Two unequal rooms joined by one door

The hard box 0 < x < 15, 0 < y < 8 has a thin hard wall at x = 8, open for 1 < y < 4. Bound the lowest levels of the continuum −∇².

Bounds, including those on the lowest level's shift, are rounded outwards (lower ones down, upper ones up). Gaps, percentages and the shift come from the printed numbers.

Without the wall, the first levels are 289π²/14400 = 0.1981 and 481π²/14400 = 0.3297. With the door shut, the first is π²/32 = 0.308425. At energy E, the mode sin qy with q = mπ/8 has κ = √(q² − E), and with unit value at the wall and zero at both ends, its slope drops there by D = κ(coth 8κ + coth 7κ).

Weinstein's method lowers the levels by relaxing ψ = 0 on the wall to the single condition ∫gψ dy = 0. Take g = 1 on (0, 0.75), 6 on (0.75, 1), 12 on (4, 4.25) and 2 on (4.25, 8), so that G = ∫g sin qy dy = [1 + 5 cos(3q/4) − 6 cos(q) + 12 cos(4q) − 10 cos(17q/4) − 2 cos(8q)]/q. At E = 0.285:

m | κ | D | G | G²/D ≤
1 | 0.36165i | −1.943 | 8.2037 | −34.63
2 | 0.5761 | 1.153 | −4.173 | 15.11
3 | 1.050 | 2.100 | 0.826 | 0.33
4 | 1.4773 | 2.955 | 2.339 | 1.86
5 | 1.8895 | 3.779 | 5.348 | 7.57
6 | 2.295 | 4.590 | −0.602 | 0.08
7 | 2.6966 | 5.393 | −0.057 | 0.01
8 | 3.096 | 6.192 | 2.035 | 0.67
9 | 3.4937 | 6.987 | 3.357 | 1.62
10 | 3.8905 | 7.781 | −2.064 | 0.55

The later terms add at most 5.49, for a total of at most −1.34. A negative total means that the constraint removes the one level below E, so λ₁ ≥ 0.285. From above, let ψ solve −∇²ψ = Eψ in each room. Across the door it is piecewise linear, with 0 at the ends and 4 at 1.5, 6 at 2.5 and 5 at 3.5. Its transform is F = [−8 sin(q) + 6 sin(3q/2) + 3 sin(5q/2) + 9 sin(7q/2) − 10 sin(4q)]/q². At E = 0.292:

m | κ | D | F | F²D ≤
1 | 0.371197i | −2.751 | 10.333 | −293.7
2 | 0.56996 | 1.1404 | 9.8925 | 111.7
3 | 1.047 | 2.094 | 1.150 | 2.8
4 | 1.475 | 2.950 | −4.962 | 72.7
5 | 1.8877 | 3.775 | −3.674 | 51.0
6 | 2.2934 | 4.587 | −0.142 | 0.1
7 | 2.6953 | 5.391 | 0.246 | 0.4
8 | 3.095 | 6.190 | −1.216 | 9.2
9 | 3.4927 | 6.985 | −0.962 | 6.5
10 | 3.8896 | 7.779 | 0.683 | 3.7

The later terms add at most 34.4, for a total of at most −1.2. This has the sign of ∫|∇ψ|² − Eψ², so λ₁ ≤ 0.292. With several functions of each kind the sums become matrices, whose negative eigenvalues count the levels. The first row below starts afresh, with a constant g on each piece of wall and a single hat function in each door, and later rows subdivide these, most finely near the wall's tips.

functions g, ψ | λ₁ | λ₂ | λ₃ | λ₄ | λ₁'s gap/shift | time
2, 1 | 0.273 to 0.297 | 0.3361 to 0.3441 | 0.611 to 0.692 | 0.7677 to 0.7711 | 131% | 0.1 s
7, 5 | 0.2888 to 0.2911 | 0.3405 to 0.3415 | 0.6595 to 0.6688 | 0.7691 to 0.7701 | 13% | 0.1 s
14, 11 | 0.28976 to 0.29030 | 0.3408 to 0.3412 | 0.6630 to 0.6654 | 0.7698 to 0.7700 | 2.9% | 0.2 s
28, 23 | 0.290001 to 0.290049 | 0.3409 to 0.3411 | 0.6640 to 0.6643 | 0.7699 to 0.7700 | 0.26% | 0.3 s

The shift of λ₁ from the shut room is 0.01837 to 0.01843, and the table divides by the first. That is 17% of what removing the wall would give, with 38% of it open.